A one-dimensional cluster A₂B₂ with contact forces

The real line holds two bosons A of mass 3 and two bosons B of mass 4. H = Σpᵢ²/2mᵢ + Σgᵢⱼδ(xᵢ − xⱼ) over six pairs (ħ = 1), where g(AA) = −1, g(AB) = −1 and g(BB) = −1. Is A₂B₂ stable, and where is the bottom E of its spectrum?

Decimal bounds, including those on the margin of stability, are rounded outwards (lower ones down, upper ones up). Percentages come from the printed bounds.

A pair of reduced mass μ has the cusp exp(−κ|x|), with κ = −μg: κ(AA) = 1 × 3/2 = 3/2, κ(AB) = 1 × 12/7 = 12/7 and κ(BB) = 1 × 2 = 2. So A₂ is bound at −½ × 3/2 × 1 = −3/4, AB is bound at −½ × 12/7 × 1 = −6/7 and B₂ is bound at −½ × 2 × 1 = −1.

Hall–Post: the internal kinetic energy is the sum of the pairs' relative ones with weights (mᵢ + mⱼ)/14, and each weight divides that pair's energy. That gives E ≥ −(3/4)/(3/7) − 4 × (6/7)/(1/2) − 1/(4/7) = −145/14 ≥ −10.3572.

Barta: E is at least the least Hψ/ψ of any positive ψ. The product ψ of the six cusps cancels every δ, and decays in each gap at the rate a = Σκ of the pairs spanning it. With vᵢ = −∂ᵢ ln ψ/mᵢ, the four orderings up to reflection have
ordering | a | v | Hψ/ψ = −Σ½mv² | probability, rounded to sum to 1
AABB | 69/14, 48/7, 38/7 | −23/14, −9/14, 5/14, 19/14 | −1587/392 − 243/392 − 25/98 − 361/98 = −241/28 | 0.3351
ABAB | 69/14, 97/14, 38/7 | −23/14, −1/2, 1/2, 19/14 | −1587/392 − 1/2 − 3/8 − 361/98 = −241/28 | 0.3317
ABBA | 69/14, 97/14, 69/14 | −23/14, −1/2, 1/2, 23/14 | −1587/392 − 1/2 − 1/2 − 1587/392 = −1783/196 | 0.1826
BAAB | 38/7, 97/14, 38/7 | −19/14, −1/2, 1/2, 19/14 | −361/98 − 3/8 − 3/8 − 361/98 = −1591/196 | 0.1506
The least value, in ABBA, proves E ≥ −1783/196 ≥ −9.0970. The probabilities go as 1/Πa, halved for ABBA and BAAB with no separate mirror image, and averaging with their unrounded values gives E ≤ −8.6228.

The v need not be a gradient. Squaring ∂ᵢ + mᵢvᵢ proves E ≥ −max Σ½mv² whenever the separation speeds of two neighbours, before and after their exchange, add up to at least −2g: 2 for AA, 2 for AB and 2 for BB. The optimum rounds to this, with v reversed and negated in mirror images.
ordering | v | Σ½mv²
AABB | −1.64, −0.64, 0.36, 1.36 | 8.6072
ABAB | −1.62, −0.52, 0.48, 1.39 | 8.6872
ABBA | −1.59, −0.5, 0.5, 1.59 | 8.5843
BAAB | −1.4, −0.5, 0.5, 1.4 | 8.59
In AABB, for instance, AA has 2 × 1 = 2, AB has 1 + 1 = 2 with ABAB and BB has 2 × 1 = 2. Hence E ≥ −8.6872.

For an upper bound, let the rate in a gap depend freely on the two groups that it separates: a = 4.9 for A–AB₂, 5.5 for B–A₂B, 6.9 for A₂–B₂ and 6.9 for AB–AB.
ordering | probability, rounded to sum to 1 | v | Σ½mv² | contacts Σga
AABB | 0.3326 | −49/30, −2/3, 0.35, 1.375 | 8.695 | −4.9 − 6.9 − 5.5 = −17.3
ABAB | 0.3326 | −49/30, −0.5, 7/15, 1.375 | 8.610 | −4.9 − 6.9 − 5.5 = −17.3
ABBA | 0.1867 | −49/30, −0.5, 0.5, 49/30 | 9.003 | −4.9 − 6.9 − 4.9 = −16.7
BAAB | 0.1481 | −1.375, −7/15, 7/15, 1.375 | 8.216 | −5.5 − 6.9 − 5.5 = −17.9
The unrounded entries give E ≤ −8.6238, and sums of 3, 8 and 24 such functions, with identical particles told apart and then symmetrized, give −8.6246, −8.6251 and −8.6253 (0.76 s).

Against E ≤ −8.6253, relative gaps are 20% for Hall–Post, 5.5% for Barta and 0.017% for the unrounded v, whose bound is −8.6268 (10 ms). Uncertified, the optimum's multipliers (and the trial state) give probability 0.335 (0.335) to AABB, 0.331 (0.331) to ABAB and 0.191 (0.188) to ABBA, the trial state's three likeliest orderings, while ⟨δ⟩ is 2.67 (2.66) for AA, 2.87 (2.87) for AB and 3.11 (3.12) for BB.

The same bound on the fragments gives thresholds of at least −3.6176 for A + AB₂, at least −3.2853 for B + A₂B, −7/4 for A₂ + B₂ and −12/7 for AB + AB. So A₂B₂ is stable, by at least 5.0077, or about 58% of |E|.